CH₃ torsion in 1-acetylimidazole: the A–E splitting

The CH₃ group of 1-acetylimidazole (SMILES CC(=O)n1ccnc1), with the dihedral O–C–N–C(also bonded to H and N) near 0°, turns about its C–C bond. In cm⁻¹, on 2π-periodic functions,

H = −5.31 d²/dφ² + V, V = 536(1 − cos 3φ)/2 − 2(1 − cos 6φ)/2.

V was fitted to MP2/def2-TZVP energies along a relaxed scan, and F = 5.31 comes from the reduced moment of inertia; the rounded numbers define H.

H mixes the waves exp(imφ) only within a class of m modulo 3. Let E_A and E_E be the lowest levels for m ≡ 0 and m ≡ 1, and bound δ = E_E − E_A. All claims are about this model, not about experiment.

Bounds, including derived ones, are rounded outwards (lower ones down, upper ones up). Widths, ratios and the difference of two Ritz values come from the printed numbers.

With c = cos 3φ, V = 266 − 268c + 2c² ≥ 0. The positive function exp(bc) has local energy Hψ/ψ = V + 47.79(bc − b²(1 − c²)). At b = 1.53 that is 154.1284 − 194.8813c + 113.8716c², least at c = 0.856, so by Barta's inequality both levels are at least 70.74.

In plane waves the diagonal is 5.31m² + 267, and m is coupled to m ± 3 by −134 and to m ± 6 by 0.5. For E_E keep the 5 waves m = −5, −2, 1, 4, 7, whose diagonal entries are 399.75, 288.24, 272.31, 351.96, 527.19. The lowest eigenvector of this block is about (0.242, 0.581, 0.667, 0.382, 0.114), and gives E_E ≤ 79.04.

Since V ≥ 0 and E_E ≤ 79.1, on the omitted waves H − E_E is at least the diagonal matrix 5.31m² − 79.1, which is 260.74 at m = −8, 451.9 at m = 10, 563.41 at m = −11 and 818.29 at m = 13, and larger beyond. Eliminating them (a Schur complement) therefore takes at most Σₘ H_am H_mb/(5.31m² − 79.1) from the block, as a matrix in a and b. The corners lose 134²/260.74 + 0.5²/563.41 = 68.866 at m = −5 and 134²/451.9 + 0.5²/818.29 = 39.735 at m = 7; the off-diagonal entries beside them lose −0.257 and −0.148, and the diagonal loses 0.000959 at m = −2 and 0.000553 at m = 4. With 73.50 subtracted from its diagonal, the lowered block has the positive pivots 257.4, 145.2, 75.66, 42.76, 0.49. So E_E ≥ 73.50.

Keeping more waves of least |m| in each class gives:

waves | E_A | E_E | δ | width/final δ | time
1 | ≤ 267.0 | ≤ 272.4 | no bound | – | 1 ms
3 | [−11, 101] | [−353, 104] | [−454, 115] | 280000 | 7 ms
5 | [74.95, 78.26] | [73.50, 79.04] | [−4.8, 4.1] | 4400 | 20 ms
7 | [76.411, 76.493] | [76.38, 76.55] | [−0.12, 0.14] | 130 | 30 ms
9 | [76.43396, 76.43492] | [76.4356, 76.4381] | [0.0006, 0.0042] | 1.8 | 50 ms
11 | [76.4341420, 76.4341478] | [76.436163, 76.436182] | [0.002015, 0.002040] | 0.012 | 70 ms
13 | [76.434142816, 76.434142836] | [76.436166248, 76.436166317] | [0.002023412, 0.002023501] | 4.4×10⁻⁵ | 100 ms

With 1 wave the omitted floor, 47.79 at |m| = 3, is not above the rounded upper bound 267, so E_A has no Schur bound. Barta's bound misses E_A by 5.7, or 2800 times δ, and the Schur bound overtakes it with 5 waves. The two levels' brackets separate with 9 waves. The difference of two Ritz values is no bound: with 7 waves it is 0.057. For 1-acetylimidazole the splitting is 60.660 to 60.664 MHz, 0.000381 of the free rotor's value 5.31 cm⁻¹.

Changing one thing at a time:

change | waves | E_A | δ | lower end/0.002023412
CD₃ (F = 2.7) | 17 | [55.137, 55.138] | [8.062×10⁻⁶, 8.064×10⁻⁶] | 0.00398
CT₃ (F = 1.83) | 21 | [45.617, 45.618] | [1.321×10⁻⁷, 1.322×10⁻⁷] | 6.53×10⁻⁵
cos 6φ term dropped | 13 | [76.909, 76.910] | [0.00198722, 0.00198734] | 0.982
coefficient 536 lowered to 460 | 13 | [70.502, 70.503] | [0.004808, 0.004809] | 2.38
coefficient 536 raised to 620 | 15 | [82.513, 82.514] | [0.0008248, 0.0008249] | 0.408

Without the term in cos 6φ H is Mathieu's operator with q = 536/47.79 ≈ 11.2157. The deep-well formula 286.74·√(2/π)·q^(3/4)·exp(−4√q) gives 0.002133, which is 1.07 times the certified 0.00198722.

Gaps and ratios use the printed bounds unless stated. Intermediate decimals and uncertified values are each rounded from full precision. The final splitting is the row with 13 waves.